N-representability conditions along a potential curve: starting from 6 electrons in 5 orbitals of cyanamide with its N1–H5 bond stretched to 1.30 Å

We compare three geometries.
A. Cyanamide (CH₂N₂, SMILES NC#N, with its heavy atoms numbered from the left), with its N1–H5 bond stretched from 1.01 to 1.30 Å. Bond lengths in Å: C–N3 1.15.
B. Cyanamide, with its N1–H5 bond stretched from 1.01 to 1.75 Å. Bond lengths in Å: C–N3 1.15.
C. Cyanamide, with its N1–H5 bond stretched from 1.01 to 2.10 Å. Bond lengths in Å: C–N3 1.15.

We keep 6 electrons in 5 atom-centred combinations of RHF/cc-pVDZ orbitals, and freeze the other 16. They are 1 = sp(N1), 2 = sp(N1→H5), 3 = s(H5), 4 = p(C), 5 = p(N3). At C, 2 = p(N1→H5).

H = Σ h_pq E_pq + ½ Σ (pq|rs)(E_pq E_rs − δ_qr E_ps), where E_pq = a_p†a_q + b_p†b_q, and a and b annihilate up and down electrons. Our bounds are for this finite model, defined by these rounded integrals, with h_pq = h_qp, (pq|rs) = (qp|rs) = (rs|pq) and all others zero. Repulsion integrals under 4 were replaced by their mean field. All energies are in millihartree. H leaves out the nuclear repulsion and the frozen electrons' energy, which change with the geometry, so only the gaps can be compared between geometries. Each integral is given at A/B/C.
h11 = −2687/−2647/−2647, h22 = −2903/−2683/−2574, h33 = −1993/−1755/−1596, h44 = −2031/−1999/−1977, h55 = −1632/−1616/−1599, h12 = −96/−89/−70, h13 = −45/−40/−32, h14 = −20/−30/−29, h15 = 7/5/9, h23 = −250/−93/−31, h24 = 107/112/116, h25 = −17/−13/−10, h34 = −3/0/−3, h35 = 0/2/2, h45 = −180/−181/−181
(11|11) = 666/695/715, (11|22) = 629/612/609, (11|33) = 337/281/249, (11|44) = 339/335/331, (11|55) = 217/214/211, (22|22) = 871/772/725, (22|33) = 451/347/286, (22|44) = 332/333/336, (22|55) = 204/204/205, (33|33) = 742/678/644, (33|44) = 227/200/181, (33|55) = 159/146/137, (44|44) = 645/648/648, (44|55) = 389/389/388, (55|55) = 746/745/745
(12|12) = 54/52/56, (13|13) = 4/0/0, (23|23) = 13/9/6, (24|24) = 0/4/4, (45|45) = 8/8/8
(11|12) = 27/18/9, (11|13) = 9/4/0, (11|15) = 0/4/0, (11|23) = −17/−19/−19, (11|24) = 4/5/7, (11|25) = −5/−6/−8, (11|45) = −10/−9/−9, (22|12) = 30/30/26, (22|23) = −7/−16/−19, (22|24) = 13/11/9, (22|25) = −6/−8/−9, (22|34) = 0/−4/−4, (22|45) = −10/−9/−9, (33|12) = 20/25/26, (33|13) = −10/−4/0, (33|23) = 16/0/−11, (33|34) = 0/−4/0, (33|35) = −4/−6/−7, (44|12) = −13/−13/−13, (44|24) = 0/5/7, (44|34) = 0/0/4, (44|45) = −7/−7/−7, (55|12) = −6/−6/−6, (55|14) = 0/−5/−5, (55|15) = 0/6/5, (55|24) = 6/8/10, (55|25) = −5/−7/−8, (55|34) = 0/4/5, (55|35) = 0/−4/−5, (55|45) = −11/−11/−10
(12|24) = 0/4/4

We want one set of conditions that bounds the energy E of the lowest singlet well at all three geometries. Which are needed where? The variational 2-RDM (two-electron reduced density matrix) lower bound, or bootstrap, is a semidefinite program. Its unknowns are the one- and two-body moments (expectation values), and it minimizes ⟨H⟩ under conditions that the true state meets. The moments that it finds, the minimizer, need not be those of any state. They can be taken real, and averaged over spin rotations. We start with the sum rules ⟨N⟩ = 6, ⟨E_pq N⟩ = 6⟨E_pq⟩ and ⟨S²⟩ = 0, and with ⟨O†O⟩ ≥ 0 for every O that removes two electrons (the P condition), adds two (Q) or moves one (G). At each step we try further conditions, going on to larger ones, up to a limit, if none gains much. We shortlist them by their results, and from that list keep the cheapest that lowers the largest gap at least nine tenths as much as the best.

For orbital 1, say, α1 = a1†a1, β1 = b1†b1, α1′ = 1 − α1, n1 = E11, m1 = 2 − n1, q1 = n1 − 1, S1 is its spin, and s1 projects on single occupation. Numbers are computed in floating point unless they are called proved. Proved bounds are rounded outwards. Unproved energies and gains can be off by 1 in their last digit, as we round them so that they add up. Working uses the printed numbers, an expectation value given without working uses the unrounded moments, and a 0 may be a small number rounded.

The upper bounds come from trial states. Their main configurations are given as the number of electrons in each orbital, with their weights rounded down.
At A, the lowest singlet eigenvector is at −9268.376, with 21111 38.8%, 22011 18.8%, 21102 9.7%, 21120 9.7%, 20211 5.7%, 22002 5.6%.
At B, the lowest singlet eigenvector is at −8695.237, with 21111 45.9%, 21120 11.4%, 22011 11.2%, 21102 10.9%, 20211 3.7%, 22002 3.5%.
At C, the lowest singlet eigenvector is at −8464.486, with 21111 51.9%, 21120 12.9%, 21102 10.9%, 22011 5.2%, 22101 4.2%, 20121 2.6%.

Step 1. P, Q and G leave gaps of 1.049, 2.278 and 2.859.

We look at A. We show a few of the moments, rounded, in units of 10⁻⁴. We mostly pick ones that differ a lot from the trial state's, or that a test below depends on.
moment | meaning | trial state | minimizer
s4 | p(C) singly occupied | 6504 | 6535
S2·S4 | spin correlation of sp(N1→H5) and p(C) | −250 | −390
S2·S5 | spin correlation of sp(N1→H5) and p(N3) | 110 | 227
S3·S4 | spin correlation of s(H5) and p(C) | 139 | 250
E42 | an electron from sp(N1→H5) to p(C) | −1954 | −2021
E21² | a pair from sp(N1) to sp(N1→H5) | −103 | −131
E24E54 | electrons from p(C) to sp(N1→H5) and from p(C) to p(N3) | −890 | −905
Against the trial state, the minimizer changes the terms of H that move no electrons by −1.24. Among the others, it saves most on moving an electron from sp(N1→H5) to p(C) (−1.78).

To find the numbered tests, we scan thousands of simple inequalities at the minimizer, and pick a few that it breaks, favouring short ones with a large estimated gain.

Erdahl's T1 condition is ⟨O†O + OO†⟩ ≥ 0 for any sum O of products of three annihilators. The three-body terms cancel.
(1) This tests the amplitude for moving two electrons from p(C) to sp(N1→H5) and p(N3) with the T1 operators u = a4b4a5, v = a2a5b5 and w = a1a5b5, writing (u,v) for ⟨u†v + vu†⟩.
(u,u) = ⟨α4β4α5 + α4′β4′α5′⟩ = ⟨½ − ½ s4 + ½ q4q5⟩ = 5000 − ½(6535) + ½(−3215) = 125
(v,v) = ⟨α2α5β5 + α2′α5′β5′⟩ = ⟨½ − ½ s5 + ½ q2q5⟩ = 5000 − ½(6628) + ½(161) = 1766.5
(w,w) = ⟨α1α5β5 + α1′α5′β5′⟩ = ⟨½ + ½ q5 − ½ s5 − ½ m1q5⟩ = 5000 + ½(186) − ½(6628) − ½(20) = 1769
(u,v) = ⟨−a2†b5†b4a4⟩ = ⟨−½ E24E54⟩ = −½(−905) = 452.5
(u,w) = ⟨−a4†b4†b5a1⟩ = ⟨−½ E41E45⟩ = −½(317) = −158.5
(v,w) = ⟨−a2†a1 + a2†a1α5 + a2†a1β5⟩ = ⟨½ E21q5⟩ = ½(−7) = −3.5
For O = 12u − 3v + w, (O,O) = 144(125) + 9(1766.5) + 1769 − 72(452.5) + 24(−158.5) − 6(−3.5) = −695.5, which is impossible. The trial state gives 626.

We look at B.
moment | meaning | trial state | minimizer
s5 | p(N3) singly occupied | 6690 | 6732
S2·S4 | spin correlation of sp(N1→H5) and p(C) | −689 | −822
S3·S5 | spin correlation of s(H5) and p(N3) | −912 | −1028
E42 | an electron from sp(N1→H5) to p(C) | −2971 | −3059
E42E54 | electrons from sp(N1→H5) to p(C) and from p(C) to p(N3) | −2595 | −2804
Against the trial state, the minimizer changes the terms of H that move no electrons by −2.94. Among the others, it saves most on moving an electron from sp(N1→H5) to p(C) (−2.49).

(2) This tests the amplitude for moving an electron from sp(N1→H5) to p(N3) with the T1 operators u = a4a5b5, v = a2b4a5 and w = a1a5b5.
(u,u) = ⟨α4α5β5 + α4′α5′β5′⟩ = ⟨½ − ½ s5 + ½ q4q5⟩ = 157
(v,v) = ⟨α2β4α5 + α2′β4′α5′⟩ = ⟨¼ + ¼ q2q4 + ¼ q2q5 + ¼ q4q5 − ⅓ S2·S4 + ⅓ S2·S5 − ⅓ S4·S5⟩ = 3587
(w,w) = ⟨α1α5β5 + α1′α5′β5′⟩ = ⟨½ + ½ q5 − ½ s5 − ½ m1q5⟩ = 1669
(u,v) = ⟨−a4†b5†b4a2⟩ = ⟨−⅙ E52 − ⅙ E52q4 − ⅓ E42E54⟩ = 705
(u,w) = ⟨−a4†a1 + a4†a1α5 + a4†a1β5⟩ = ⟨½ E41q5⟩ = 193
(v,w) = ⟨−a2†b4†b5a1⟩ = ⟨−⅓ E21E45 − ⅙ E41E25⟩ = −45
For O = 16u − 3v − 2w, (O,O) = 256(157) + 9(3587) + 4(1669) − 96(705) − 64(193) + 12(−45) = −1421, which is impossible. The trial state gives 2227.

We look at C.
moment | meaning | trial state | minimizer
S2·S4 | spin correlation of p(N1→H5) and p(C) | −1249 | −1337
S3·S5 | spin correlation of s(H5) and p(N3) | −1771 | −1841
E42 | an electron from p(N1→H5) to p(C) | −3888 | −3965
E23E42 | electrons from s(H5) to p(N1→H5) and from p(N1→H5) to p(C) | −2492 | −2765
E53E45 | electrons from s(H5) to p(N3) and from p(N3) to p(C) | 2463 | 2682
Against the trial state, the minimizer changes the terms of H that move no electrons by −2.97. Among the others, it saves most on moving an electron from p(N1→H5) to p(C) (−2.33).

(3) This tests the amplitude for moving an electron from s(H5) to p(C) with the T1 operators u = a3b3a5, v = b3a4a5 and w = a1b3a5.
(u,u) = ⟨α3β3α5 + α3′β3′α5′⟩ = ⟨½ − ½ s3 + ½ q3q5⟩ = 562
(v,v) = ⟨β3α4α5 + β3′α4′α5′⟩ = ⟨¼ + ¼ q3q4 + ¼ q3q5 + ¼ q4q5 − ⅓ S3·S4 − ⅓ S3·S5 + ⅓ S4·S5⟩ = 733
(w,w) = ⟨α1β3α5 + α1′β3′α5′⟩ = ⟨¼ + ¼ q3 + ¼ q5 − ¼ m1q3 − ¼ m1q5 + ¼ q3q5 − ⅓ S1·S3 + ⅓ S1·S5 − ⅓ S3·S5⟩ = 2876
(u,v) = ⟨a4†a3 − a4†a3β3 − a4†a3α5⟩ = ⟨−⅙ E43 + ½ E43m3 − ⅙ E43q5 + ⅙ E53E45⟩ = 627
(u,w) = ⟨−a3†a1 + a3†a1β3 + a3†a1α5⟩ = ⟨−⅓ E31 + ½ E31n3 + ⅙ E31q5 − ⅙ E51E35⟩ = 218
(v,w) = ⟨a4†a1 − a4†a1β3 − a4†a1α5⟩ = ⟨−⅓ E41q3 − ⅙ E41q5 − ⅙ E31E43 + ⅙ E51E45⟩ = −198
For O = 7u − 6v − w, (O,O) = 49(562) + 36(733) + 2876 − 84(627) − 14(218) + 12(−198) = −1294, which is impossible. The trial state gives 2739.

T2 is like T1, but for products of a creator followed by two annihilators.
(4) This tests the amplitude for moving an electron from s(H5) to p(C) with the T2 operators u = b3†a4a5, v = b2†a2a5 and w = b3†a1a5.
(u,u) = ⟨β3′α4α5 + β3α4′α5′⟩ = ⟨¼ − ¼ q3q4 − ¼ q3q5 + ¼ q4q5 + ⅓ S3·S4 + ⅓ S3·S5 + ⅓ S4·S5⟩ = 114
(v,v) = ⟨α2β2′α5 + α2′β2α5′⟩ = ⟨½ s2 + ⅔ S2·S5⟩ = 4516
(w,w) = ⟨α1β3′α5 + α1′β3α5′⟩ = ⟨¼ − ¼ q3 + ¼ q5 + ¼ m1q3 − ¼ m1q5 − ¼ q3q5 + ⅓ S1·S3 + ⅓ S1·S5 + ⅓ S3·S5⟩ = 1995
(u,v) = ⟨−a4†b2†b3a2⟩ = ⟨−⅙ E43 − ⅙ E43q2 − ⅓ E23E42⟩ = 702
(u,w) = ⟨−a4†a1β3 + a4†a1α5⟩ = ⟨−⅙ E41 − ⅓ E41q3 + ⅙ E41q5 − ⅙ E31E43 − ⅙ E51E45⟩ = 173
(v,w) = ⟨−a2†b3†b2a1⟩ = ⟨−⅙ E31 − ⅙ E31q2 − ⅓ E21E32⟩ = 76
For O = 13u − 2v − w, (O,O) = 169(114) + 4(4516) + 1995 − 52(702) − 26(173) + 4(76) = −1373, which is impossible. The trial state gives 1676. Mixing in 1373/3049 ≈ 45% of the trial state would repair it, so alone it can close at most that much of the gap.

Braces limit O to some orbitals. Three sets in braces give the orbitals for each of O's three factors. We can ask that a few orbitals have a positive reduced density matrix, with only the electron numbers and spins that the other orbitals can complete. Its higher moments are new unknowns, shared with any other condition on those orbitals.
A condition's cost is its number of Lagrange multipliers: one for an equation or inequality, and r(r + 1)/2 for each spin block with r rows, which makes 1000 for P, Q and G. Its gain is the rise in the bound when we add it and solve again.
To search for good orbitals for a type of condition, we estimate the gains of many choices at one geometry, solve with up to three of the most promising, and list the best at that geometry. Other candidates may just take the orbitals of a numbered test. In all we solve with 17 conditions, and list 11.
condition | cost | gain at A | gain at B | gain at C | largest gap
(4) alone | 1 | 0.000 | 0.000 | 0.109 | 2.750
(4) with any coefficients | 6 | 0.000 | 0.012 | 0.113 | 2.746
(3) with any coefficients | 6 | 0.000 | 0.000 | 0.079 | 2.780
density matrix of {1,2} | 15 | 0.000 | 0.000 | 0.000 | 2.859
T1 on {5}{1,4}{2,5} | 24 | 0.059 | 0.104 | 0.023 | 2.836
T1 on {2,3,4} | 37 | 0.085 | 0.100 | 0.054 | 2.805
T1 on {2,3,5} | 37 | 0.087 | 0.050 | 0.064 | 2.795
T1 on {5}{4,5}{1,2,4} | 39 | 0.195 | 0.218 | 0.290 | 2.569
T2 on {1,2} | 39 | 0.000 | 0.000 | 0.000 | 2.859
density matrices of {2,3,4} and {2,3,5} | 182 | 0.751 | 1.480 | 1.676 | 1.183
T1 on {2,3}{3,5}{1,3,4} | 199 | 0.455 | 0.939 | 1.209 | 1.650
We keep the density matrices of {2,3,4} and {2,3,5}, and the gaps become 0.298, 0.798 and 1.183.

Step 2. The largest gap is at C.
moment | meaning | trial state | minimizer
m1 | holes in sp(N1) | 166 | 211
m1q2 | holes in sp(N1) times excess electrons in p(N1→H5) | 76 | 118
S1·S3 | spin correlation of sp(N1) and s(H5) | −1 | −11
E21 | an electron from sp(N1) to p(N1→H5) | 684 | 722
E42 | an electron from p(N1→H5) to p(C) | −3888 | −3928

We solve with 10 conditions, and list 4.
condition | cost | gain at A | gain at B | gain at C | largest gap
T1 on {1,2,3} | 37 | 0.000 | 0.000 | 0.000 | 1.183
T2 on {1,2} | 39 | 0.000 | 0.000 | 0.000 | 1.183
T1 on {2,3}{2,3}{1,3,4} | 58 | 0.000 | 0.001 | 0.078 | 1.105
density matrices of {1,2,3} and {2,4,5} | 182 | 0.178 | 0.342 | 0.607 | 0.576
We keep the density matrices of {1,2,3} and {2,4,5}, and the gaps become 0.120, 0.456 and 0.576.

Step 3. The largest gap is at C.
moment | meaning | trial state | minimizer
m1 | holes in sp(N1) | 166 | 188
m1q2 | holes in sp(N1) times excess electrons in p(N1→H5) | 76 | 99
S1·S3 | spin correlation of sp(N1) and s(H5) | −1 | −7
E41 | an electron from sp(N1) to p(C) | 1092 | 1118
E42 | an electron from p(N1→H5) to p(C) | −3888 | −3900

Doublet or quartet limits O to that spin.
We solve with 18 conditions, and list 10.
condition | cost | gain at A | gain at B | gain at C | largest gap
T1 on {1,2,3} | 37 | 0.000 | 0.000 | 0.000 | 0.576
T2 on {1,2} | 39 | 0.000 | 0.000 | 0.000 | 0.576
T1 on {1,4,5}{3,4,5}{3,4,5} | 163 | 0.000 | 0.014 | 0.085 | 0.491
density matrices of {1,2,4} and {1,2,5} | 182 | 0.014 | 0.023 | 0.008 | 0.568
T1 on {1,3,4,5} | 220 | 0.001 | 0.019 | 0.094 | 0.482
density matrices of {1,2,4}, {1,2,5} and {1,3,4} | 273 | 0.016 | 0.048 | 0.063 | 0.513
quartet T2 on {2,3,4,5} | 300 | 0.010 | 0.047 | 0.080 | 0.496
density matrices of {1,2,4}, {1,2,5}, {1,3,4} and {1,3,5} | 364 | 0.017 | 0.049 | 0.064 | 0.512
quartet T2 on {1,2,3,4}†{1,3,4,5}{2,3,4,5} | 820 | 0.072 | 0.328 | 0.411 | 0.165
all of T1 | 875 | 0.082 | 0.338 | 0.437 | 0.139
We keep quartet T2 on {1,2,3,4}†{1,3,4,5}{2,3,4,5}, and the gaps become 0.048, 0.128 and 0.165.

T2′ extends T2 by letting each of its two squares add its own single annihilators, on any of the same orbitals, to O.
The non-parallelity error, the largest gap less the smallest, has gone from 1.810 to 0.117. For comparison, P, Q and G would leave 0.074, 0.198 and 0.257 with all of T1 at a cost of 875, or 0.000, 0.002 and 0.004 with all of T2′ at a cost of 10455.

For the conditions that we kept, the Lagrange multipliers write H as a constant plus terms with nonnegative expectation values (a sum-of-squares certificate, too long to print). Rounding them and the trial states, checking in exact arithmetic and rounding the result outwards proves −9268.425 ≤ E(A) ≤ −9268.376, −8695.365 ≤ E(B) ≤ −8695.236 and −8464.652 ≤ E(C) ≤ −8464.486.
Evaluating the certificate in the trial state shows where the remaining gap at C is, rounded so as to add up: 0.004 in P, 0.017 in Q, 0.069 in G, 0.021 in the density matrices of {2,3,4} and {2,3,5}, 0.022 in the density matrices of {1,2,3} and {2,4,5} and 0.032 in quartet T2 on {1,2,3,4}†{1,3,4,5}{2,3,4,5}.